C–H stretches of diazoethane with 2 quanta

In diazoethane (SMILES CC=[N+]=[N-]), take 3 C–H bonds that share their C atom, namely those of the CH₃ group, and no other motion. With Δrᵢ a bond's extension and Morse parameters a = (1.93, 1.97, 1.97) Å⁻¹, let xᵢ = aᵢΔrᵢ ∈ ℝ, pᵢ = −i∂/∂xᵢ and yᵢ = 1 − exp(−xᵢ). Masses, angles and B3LYP/def2-SVP force constants, rounded, give in cm⁻¹

H = 67.5p₁² + 70.4(p₂² + p₃²) − 3.23(p₁p₂ + p₁p₃) − 3.25p₂p₃ + 36100y₁² + 33400(y₂² + y₃²) + 290(y₁y₂ + y₁y₃) + 670y₂y₃.

With eigenvalues E₀ ≤ E₁ ≤ … counted by multiplicity, enclose the cluster E₄ to E₉, in which the bonds share 2 quanta. All claims are about this model, not about experiment.

Bounds, including derived ones and the highest Ritz value, are rounded outwards (lower ones down, upper ones up), and the fraction paid for each cross term is rounded up. Percentages come from the printed numbers.

Uncoupled, the Morse levels are 3122.019(v + ½) − 67.5(v + ½)² for bond 1 and 3066.829(v + ½) − 70.4(v + ½)² for bonds 2, 3. In products of those states the cluster's diagonal energies are 10416.6 for |200⟩; 10491.6 for |110⟩, |101⟩; 10289.7 for |020⟩, |002⟩; 10431.9 for |011⟩. Moving one quantum gives elements such as ⟨200|H|110⟩ = −38.0, ⟨110|H|101⟩ = −18.6, ⟨110|H|020⟩ = −37.9, ⟨110|H|011⟩ = −27.8 and ⟨020|H|011⟩ = −25.4; for harmonic bonds 1 and 2 with a single quantum it would be −1.615·22.44 + 145/22.44 = −29.8, where 22.44 is the geometric mean of √(36100/67.5) and √(33400/70.4). The eigenvalues of this block are the usual local-mode estimate, and are not bounds.

To count levels, pay for each cross term out of its two squares (2|ab| ≤ a² + b²). That leaves 0.952 of the pᵢ² terms and (0.99, 0.984, 0.984) of the yᵢ² terms, so H is at least a sum of Morse oscillators with levels 3030.900(v + ½) − 64.26(v + ½)² for bond 1 and 2968.285(v + ½) − 67.0208(v + ½)² for bonds 2, 3. It gives E₄ ≥ 9968.6, which is 297 too low. But it has just 10 states with at most 2 quanta, and the lowest of the others, |003⟩, proves E₁₀ ≥ 12534.7.

That is 2014 above the highest Ritz value in those 10 products, 10520.44, so Temple's inequality, with that Ritz vector's variance, gives E₉ ≥ 10515.23. For the other levels it would divide by spacings inside the cluster. Lehmann's method needs only the outer gap: if (H − λ)(H − 12534.7) is negative on a j-dimensional space, then E_(10−j) > λ. The table gives the distance between Lehmann's and Ritz's bounds before rounding, for three levels and for the widest in the cluster, which is also given relative to the cluster's spread of 253.

quanta in the basis | functions | E₀ | E₄ | E₉ | widest | widest/spread | time
≤ 2 | 10 | 0.069 | 8.0 | 5.2 | 8.0 | 3.2% | 50 ms
≤ 4 | 35 | 0.00063 | 1.2 | 0.66 | 1.2 | 0.47% | 70 ms
≤ 6 | 84 | 1.2×10⁻⁵ | 0.018 | 0.012 | 0.018 | 0.0071% | 100 ms
≤ 8 | 165 | 6.5×10⁻⁷ | 0.00055 | 0.00033 | 0.00057 | 0.00023% | 500 ms

The best enclosures are 4575.40762 ≤ E₀ ≤ 4575.40763 and the following. The last column is the Ritz state's weight on products with all quanta in one bond, uncertified.

level | enclosure | block's eigenvalue | which is | weight
E₄ | [10265.2820, 10265.2827] | 10268.27 | too high | 0.86
E₅ | [10281.6600, 10281.6607] | 10284.16 | too high | 0.97
E₆ | [10383.2971, 10383.2977] | 10386.02 | too high | 0.74
E₇ | [10433.5634, 10433.5639] | 10435.66 | too high | 0.20
E₈ | [10514.7524, 10514.7528] | 10516.57 | too high | 0.03
E₉ | [10518.6174, 10518.6179] | 10520.26 | too high | 0.19

The same calculation encloses the lower clusters. The lowest 3 levels of a cluster span [112.63, 112.64] with 1 quantum and [118.01, 118.02] with 2. So for these C–H bonds the span provably grows from 1 to 2 quanta.

Gaps and ratios use the printed bounds unless stated. Intermediate decimals and uncertified values are each rounded from full precision.